From density inequalities to an energy bound: No³⁺

The nobelium ion No³⁺ has 99 electrons and a fixed nucleus, with H = Σᵢ(−½∇ᵢ² − 102/rᵢ) + W (continuum, nonrelativistic, atomic units), where W sums 1/rᵢⱼ over 4851 pairs. A state with density ρ has kinetic energy T ≥ K∫ρ^(5/3) with K = 2.235 (Lieb–Thirring, with Frank, Hundertmark, Jex and Nam's constant), and ⟨W⟩ ≥ D(ρ) − C∫ρ^(4/3) with C = 1.68 (Lieb–Oxford), where D is the Hartree energy. Use them to bound No³⁺'s lowest energy E.

Bounds are rounded outwards (lower ones down, upper ones up). Gaps and percentages come from the printed numbers.

The Hartree–Fock determinant [Rn] 5f¹³ ²F° gives E ≤ −32787. It has T = 32788 against K∫ρ^(5/3) = 24437, and a repulsion 511 below its Hartree energy against the allowance C∫ρ^(4/3) = 1123 (ρ spherically averaged). So Lieb–Thirring gives away 8351, or 25% of T, and Lieb–Oxford 612.

Without W, Lieb–Thirring gives E ≥ −1.471 × 102² × 99^(1/3) ≥ −70799, where the exact shells give −102²(2/2 + 8/8 + 18/18 + 32/32 + 39/50) ≥ −49732. To keep W, use D(ρ) ≥ ∫Vρ − D(σ), which drops D(ρ − σ) ≥ 0. Here σ is a sum of Gaussians of charges q and radii a, with the potential V = Σq erf(r/a)/r. Then E ≥ 99μ − D(σ) + ∫min[Kρ^(5/3) − Cρ^(4/3) − (102/r − V + μ)ρ], minimized over ρ at each point. With (q, a) = (2.8, 0.011), (14.8, 0.051), (38.4, 0.17), (40.8, 0.53) and μ = −3.3, E ≥ −49488. That beats the bare shells by 244.

Instead, apply Lieb–Thirring only to a share ε of T, just to tame the concave term, and keep the rest exact. As f(ρ) = εKρ^(5/3) − Cρ^(4/3) ≥ −C²ρ/(4εK), that costs about εT + 99C²/(4εK) = 32788ε + 31.3/ε, which suggests ε ≈ 0.031. The full bound is best at ε = 0.03, which leaves 99 electrons in h = −0.485∇² − 102/r + V − C²/(0.12K), a shift of about 10.5. Then (q, a) = (1.2, 0.0084), (5.3, 0.033), (15.3, 0.09), (37.2, 0.24), (38.2, 0.78) gives D(σ) ≤ 12684.08 (the unrounded sum of self-energies near 68.4, 340, 1038, 2300, 746 and cross terms near 211, 229, 210, 66.3, 955, 918, 293, 2506, 840, 1965) and, per electron, the lower bounds 1s² −4692.68, 2s² −835.57, 2p⁶ −810.46, 3s² −224.48, 3p⁶ −212.14, 3d¹⁰ −189.22, 4s² −67.27, 4p⁶ −61.44, 4d¹⁰ −50.58, 4f¹⁴ −35.41, 5s² −23.71, 5p⁶ −21.31, 5d¹⁰ −17.04, 6s² −13.01, 6p⁶ −12.45, 5f¹³ −12.00, so E ≥ −21640.38 − 12684.08 ≥ −34325.

A better line under f is a tangent to its convex envelope g, taken at the local value of σ: f(ρ) ≥ g(σ) + g′(σ)(ρ − σ). For ε = 0.045, g = f above ρ = (C/(2εK))³ = 583, where the determinant has about 25 electrons. Now h = −0.4775∇² − 102/r + V + g′(σ), with (q, a) = (0.17, 0.0044), (1.2, 0.01), (5.5, 0.035), (15.4, 0.092), (37.1, 0.24), (38, 0.77). The tables give its terms at a few radii (adding V's parts as rounded), and then its filled levels beside the unscreened ones.

r | σ | V | g′(σ)
0.01 | 107000 | 17 + 101 + 173 + 188 + 174 + 56 = 709 | 271
0.03 | 14800 | 6 + 40 + 142 + 182 + 174 + 56 = 600 | 46.0
0.1 | 1520 | 2 + 12 + 55 + 135 + 165 + 55 = 424 | −3.60
0.3 | 114 | 0.6 + 4.0 + 18.3 + 51.3 + 114.1 + 53.0 = 241.3 | −7.02
1 | 2.77 | 0.2 + 1.2 + 5.5 + 15.4 + 37.1 + 35.5 = 94.9 | −7.02
3 | under 0.001 | 0.06 + 0.40 + 1.83 + 5.13 + 12.37 + 12.67 = 32.46 | −7.02

subshell | electrons | −102²/(1.91n²) | determinant's orbital energy | level ≥
1s | 2 | −5447 | −4603 | −4512.02
2s | 2 | −1362 | −823 | −809.40
2p | 6 | −1362 | −798 | −787.51
3s | 2 | −605 | −218 | −216.80
3p | 6 | −605 | −206 | −205.70
3d | 10 | −605 | −183 | −184.66
4s | 2 | −340 | −60.2 | −62.35
4p | 6 | −340 | −54.2 | −56.92
4d | 10 | −340 | −43.0 | −46.57
4f | 14 | −340 | −27.5 | −31.95
5s | 2 | −218 | −14.7 | −19.59
5p | 6 | −218 | −12.2 | −17.32
5d | 10 | −218 | −7.60 | −13.21
6s | 2 | −151 | −2.89 | −9.35
6p | 6 | −151 | −2.08 | −8.83
5f | 13 | −218 | −2.07 | −8.31

With D(σ) ≤ 12855.76 (the unrounded sum of self-energies near 2.62, 57.4, 345, 1028, 2288, 748 and cross terms near 21.1, 29.9, 32.1, 29.6, 9.47, 205, 225, 209, 66.8, 971, 949, 306, 2508, 852, 1972) and ∫[σg′(σ) − g(σ)] ≤ 440.04, E ≥ −20716.43 − 12855.76 − 440.04 ≥ −34013. Other shares, with σ refitted, give:

ε | constant shift: E ≥ | tangent: E ≥ | gain
0.01 | −35736 | −35726 | 10
0.02 | −34506 | −34419 | 87
0.09 | −35824 | −34254 | 1570
0.2 | −40512 | −35238 | 5274

Evaluating each step in the determinant splits the gap (uncertified):

step | constant, ε = 0.03 | tangent, ε = 0.045
Lieb–Oxford | 612 | 612
Lieb–Thirring on εT | 251 | 376
replacing f by a line | 652 | 221
D(ρ − σ) | 3 | 4
the rest (orbital relaxation, mesh and rounding) | 20 | 13

The pointwise, constant and tangent bounds miss the determinant by 51%, 4.7% and 3.7% of its energy. In the last, Lieb–Oxford causes 50% of the gap. The bound −34013 closes 93% of the bare shells' gap. Onsager's smearing, which needs no share of T, gives the best bound, E ≥ −33287. The pointwise, constant and tangent bounds took 0.5, 1 and 9 seconds, but the constant one started from the σ of Onsager's bound, which took 7.